Sums of squares for a spin-½ chain with XXZ, ZXX, XZZ, ZZX and X terms

Each site n ∈ ℤ has a spin ½, with Pauli matrices Xₙ, Yₙ, Zₙ, and

H = Σₙ [−XₙXₙ₊₁Zₙ₊₂ − ZₙXₙ₊₁Xₙ₊₂ − XₙZₙ₊₁Zₙ₊₂ − ZₙZₙ₊₁Xₙ₊₂ + 0.5 Xₙ].

Bound the ground-state energy per site, e, by writing H as a constant plus squares.

Bounds are rounded outwards (lower ones down, upper ones up), but values after ≈ are rounded to the nearest. Gaps come from the printed numbers.

Term by term, e ≥ −4.5. Anticommuting terms do better, with a term shared among its translates where that helps: (−0.5X₁Z₂Z₃ − 0.5X₂Z₃Z₄ + 0.5X₃)² = 0.75, (−(1/3)X₁X₂Z₃ − (1/3)X₂X₃Z₄ − (1/3)X₃X₄Z₅)² = 1/3 and (−0.5Z₁X₂X₃ − 0.5Z₁Z₂X₃ − 0.5Z₃X₄X₅ − 0.5Z₃Z₄X₅)² = 1, so e ≥ −√0.75 − √(1/3) − 1 ≥ −2.444.

A square A†A has a nonnegative mean, and a Pauli string's lies in [−1, 1]. Write ≃ for equality once summed over translates.
A = 4 + 3X₃ − 2X₁X₂Z₃ − 2Z₂Z₃X₄ has A†A = 33 + 24X₃ − 16X₁X₂Z₃ − 16Z₂Z₃X₄ ≃ 33 + 24X₁ − 16X₁X₂Z₃ − 16Z₁Z₂X₃.
B = 2 − X₁Z₂Z₃ − Z₁X₂X₃ − X₂Z₃Z₄ − Z₂X₃X₄ has B†B = 8 − 4X₁Z₂Z₃ − 4Z₁X₂X₃ − 4X₂Z₃Z₄ − 4Z₂X₃X₄ ≃ 8 − 8X₁Z₂Z₃ − 8Z₁X₂X₃.
C = 2 − X₁X₂Z₃ − Z₁Z₂X₃ − X₂X₃Z₄ − Z₂Z₃X₄ has C†C = 8 − 4X₁X₂Z₃ − 4Z₁Z₂X₃ − 4X₂X₃Z₄ − 4Z₂Z₃X₄ ≃ 8 − 8X₁X₂Z₃ − 8Z₁Z₂X₃.
The summand of H is then ≃ (1/48) A†A + (1/8) B†B + (1/12) C†C − 113/48, so e ≥ −113/48 ≈ −2.3542.

A better choice:
D = 10 + 3X₃ + 2Y₁Y₃ − 5X₁Z₂Z₃ − 5Z₁X₂X₃ − 4X₂Z₃Z₄ − 4Z₂X₃X₄ has D†D = 195 + 60X₃ − 30Z₁X₂ + 40Y₁Y₃ − 24Z₂X₄ − 20X₁X₂Z₃ − 100X₁Z₂Z₃ − 100Z₁X₂X₃ − 20Z₁Z₂X₃ − 80X₂Z₃Z₄ − 80Z₂X₃X₄ ≃ 195 + 60X₁ − 30Z₁X₂ + 40Y₁Y₃ − 24Z₁X₃ − 20X₁X₂Z₃ − 180X₁Z₂Z₃ − 180Z₁X₂X₃ − 20Z₁Z₂X₃.
E = 3 − Y₁Y₃ − 2X₂X₃Z₄ − Z₂Z₃X₄ − 2X₃X₄Z₅ − Z₃Z₄X₅ has E†E = 20 − 6Y₁Y₃ − 12X₂X₃Z₄ − 6Z₂Z₃X₄ − 12X₃X₄Z₅ − 6Z₃Z₄X₅ ≃ 20 − 6Y₁Y₃ − 24X₁X₂Z₃ − 12Z₁Z₂X₃.
F = 2 + X₃ + Z₂X₃ + Z₁X₃ − Z₁Z₂X₃ − Z₂Z₃X₄ − Z₃Z₄X₅ has F†F = 10 + 4X₃ + 4Z₂X₃ + 4Z₁X₃ − 4Z₁Z₂X₃ − 4Z₂Z₃X₄ − 4Z₃Z₄X₅ ≃ 10 + 4X₁ + 4Z₁X₂ + 4Z₁X₃ − 12Z₁Z₂X₃.
The summand of H is then ≃ (1/180) D†D + (1/27) E†E + (1/27) F†F − 79/36 + (1/54) X₁ + (1/54) Z₁X₂ − (2/135) Z₁X₃, so e ≥ −79/36 − 1/54 − 1/54 − 2/135 = −1213/540 ≈ −2.2463.

Matrix-product states of bond dimension χ give e ≤ −1.637 (χ = 2), −1.730 (χ = 4), −1.735 (χ = 8) and −1.736 (χ = 16 to 32). From its unrounded means, the best has ⟨D†D⟩ = 36.5, ⟨E†E⟩ = 4.33 and ⟨F†F⟩ = 2.7. With their weights these contribute 0.203 + 0.160 + 0.100 = 0.463 to its excess of about 0.510 over −1213/540, and the leftover strings the rest. The best product state found has −1.553, which puts the correlation energy at about 0.183. Gaps to −1.736 below are fractions of that.

A semidefinite program finds the best squares built from all strings, of limited length, in a window of sites, with leftover terms of H bounded by their size:

most factors | most sites spanned | window | strings | e ≥ | gap | time
1 | 1 | 4 | 13 | −4.5 | 15× | 0.01 s
1 | 1 | 12 | 37 | −4.5 | 15× | 0.02 s
2 | 2 | 4 | 40 | −2.129 | 215% | 0.02 s
2 | 2 | 10 | 112 | −2.105 | 202% | 0.2 s
2 | 3 | 6 | 100 | −1.963 | 124% | 0.2 s
3 | 3 | 4 | 112 | −2.105 | 202% | 0.1 s
3 | 3 | 6 | 208 | −1.941 | 112% | 2 s
2 | 3 | 10 | 184 | −1.936 | 109% | 2 s

So −1.936 ≤ e ≤ −1.736. The lower bound comes from the row (2, 3, 10), by a separate certificate that is not printed. The row (2, 3, 6) falls from −1.963 to −2.021 when the squares may not use Xₙ anywhere, −2.020 without Zₙ, −1.983 without ZₙZₙ₊₂, −1.981 without XₙXₙ₊₁, −1.981 without ZₙZₙ₊₁, −1.979 without XₙXₙ₊₂, −1.972 without ZₙXₙ₊₁ and −1.972 without XₙZₙ₊₁. Other strings, which it uses no more than these, were not tested.

uncertified mean | best row's optimum | trial state
XₙXₙ₊₁Zₙ₊₂ | 0.460 | 0.403
ZₙXₙ₊₁Xₙ₊₂ | 0.460 | 0.403
XₙZₙ₊₁Zₙ₊₂ | 0.447 | 0.391
ZₙZₙ₊₁Xₙ₊₂ | 0.447 | 0.391
Xₙ | −0.241 | −0.297
ZₙXₙ₊₁ | −0.096 | −0.148
YₙYₙ₊₂ | 0.311 | 0.219
ZₙXₙ₊₂ | −0.164 | −0.205